Cutting an acyclic C₁₂H₁₄ non-Kekulé diradical into fragments: lower bounds in the Hubbard model

The molecule is C₁₂H₁₄, with the SMILES [CH2]C(=C)C=CC=CC(=C)C([CH2])=C. Its 12 carbons, numbered in that order, have one π orbital each, and the 11 bonds are 1–2–3, 4–5–6–7–8–9, 10–11, 2–4, 8–10 and 10–12. The Hamiltonian is H = −t Σ hᵢⱼ + U Σ nᵢ↑nᵢ↓, where hᵢⱼ = Σσ (c†ᵢσ cⱼσ + h.c.) hops along a bond. Here t = 1 and U = 8, so energies are in units of t.

We bound E₀, the lowest energy of this finite lattice model with 12 π electrons, using interacting pieces of at most six atoms.

Bounds are rounded outwards (lower ones down, upper ones up). Gaps and percentages come from the printed numbers.

From above, the best determinant found, with Sᶻ = 1, gives −2.699 and a Lanczos vector of spin 1 over 853,776 determinants gives E₀ ≤ −3.526, with a hopping energy of −6.67. For a lower bound, put xᵢ = nᵢ − 1 and qᵢ = xᵢ²/2. Since Σxᵢ = 0, the on-site terms equal 8Σqᵢ. If H is cut into pieces, E₀ is at least the sum of their lowest eigenvalues, each taken over all electron numbers N and spins S (Anderson's bound).

Start with the stars (an atom and its neighbours). A piece that lies inside a larger one is dropped. Each term is shared equally among those of the seven pieces that contain it. Like pieces share a row.

piece | how many | N, S | energy ≥
−(h₁₂ + h₂₃) − (1/2)h₂₄ + 8(q₁ + q₃) + 4q₂ + (8/3)q₄ | 2 | 4, 1 | −1.0038
−(1/2)(h₂₄ + h₄₅) + 4q₂ + (8/3)(q₄ + q₅) | 1 | 3, 1/2 | −0.4576
−(1/2)(h₄₅ + h₅₆) + (8/3)(q₄ + q₅ + q₆) | 3 | 3, 1/2 | −0.4988
−(1/2)(h₇₈ + h₈,₁₀) − h₈₉ + (8/3)(q₇ + q₈) + 8q₉ + 4q₁₀ | 1 | 4, 1 | −0.8789

So E₀ ≥ −2×1.0038 − 0.4576 − 3×0.4988 − 0.8789 = −4.8405. The pieces' ground states disagree: ⟨h₇₈⟩ is 0.59 in {7, 8, 9, 10} but 0.89 in {6, 7, 8} (the symmetry-averaged trial state has 0.47), and ⟨q₈⟩ is 0.016 in {8, 10, 11, 12} but 0.076 in {7, 8, 9, 10} (the trial state has 0.047). Moving a little of a term to the piece where it contributes the higher energy raises the sum.

The next table tunes the shares, then adds a free-electron piece that spans the whole graph (its minimum is −Σ|one-electron levels|), and then lets overlapping pieces trade terms Sᵢ·Sⱼ, xᵢxⱼ and longer hops that cancel in the sum.

pieces | how many | atoms in each | equal | tuned | free piece | trades | gap/hopping energy | seconds
bonds | 11 | 2 | −8.763 | −8.558 | −8.299 | −8.299 | 72% | 2.0
stars | 7 | 3–4 | −4.841 | −3.929 | −3.929 | −3.907 | 5.7% | 3.7
connected triples | 13 | 3 | −5.501 | −4.771 | −4.771 | −4.693 | 17% | 4.6
connected sets of four | 14 | 4 | −5.313 | −3.798 | −3.798 | −3.753 | 3.4% | 11
bonds with all their neighbours | 6 | 4–6 | −4.616 | −3.703 | −3.703 | −3.676 | 2.2% | 14

For the bonds with all their neighbours, the three steps remove 84%, 0% and 2% of the equal shares' gap.

Here is a whole certificate on the bonds with all their neighbours, with the shares from the column “tuned” rounded. A piece's slack is its mean in the trial state less its bound.

piece | copies | N, S | energy ≥ | slack
−(h₁₂ + h₂₃ + h₂₄) − 0.43h₄₅ + 8(q₁ + q₂ + q₃) + 7.02q₄ − 0.22q₅ | 1 | 5, 1/2 | −1.128 | 0.028
−0.01h₄₅ + 0.03q₄ + 0.05q₅ | 1 | 2, 0 | −0.009 | 0.004
−0.56h₄₅ − 0.85h₅₆ − 0.35h₆₇ + 0.95q₄ + 7.96q₅ + 5.61q₆ − 0.15q₇ | 1 | 4, 0 | −0.652 | 0.072
−0.15h₅₆ − 0.29h₆₇ − 0.11h₇₈ + 0.21q₅ + 2.24q₆ + 2.23q₇ − 0.04q₈ | 1 | 3, 1/2 or 5, 1/2 | −0.200 | 0.025
−0.36h₆₇ − 0.68h₇₈ − 0.63h₈₉ − 0.28h₈,₁₀ + 0.15q₆ + 5.98q₇ + 4.83q₈ + 5.21q₉ − 0.03q₁₀ | 1 | 5, 1/2 | −0.654 | 0.037
−0.21h₇₈ − 0.37h₈₉ − 0.72h₈,₁₀ − (h₁₀,₁₁ + h₁₀,₁₂) − 0.06q₇ + 3.21q₈ + 2.79q₉ + 8.03q₁₀ + 8(q₁₁ + q₁₂) | 1 | 6, 0 | −1.069 | 0.019

So E₀ ≥ −1.128 − 0.009 − 0.652 − 0.200 − 0.654 − 1.069 = −3.712. The slacks add up to 0.185, which is this certificate's gap up to rounding, and 39% of that lies in the piece on {4, 5, 6, 7}. The best entry in the table of all the cuts gives −3.676 ≤ E₀ ≤ −3.526.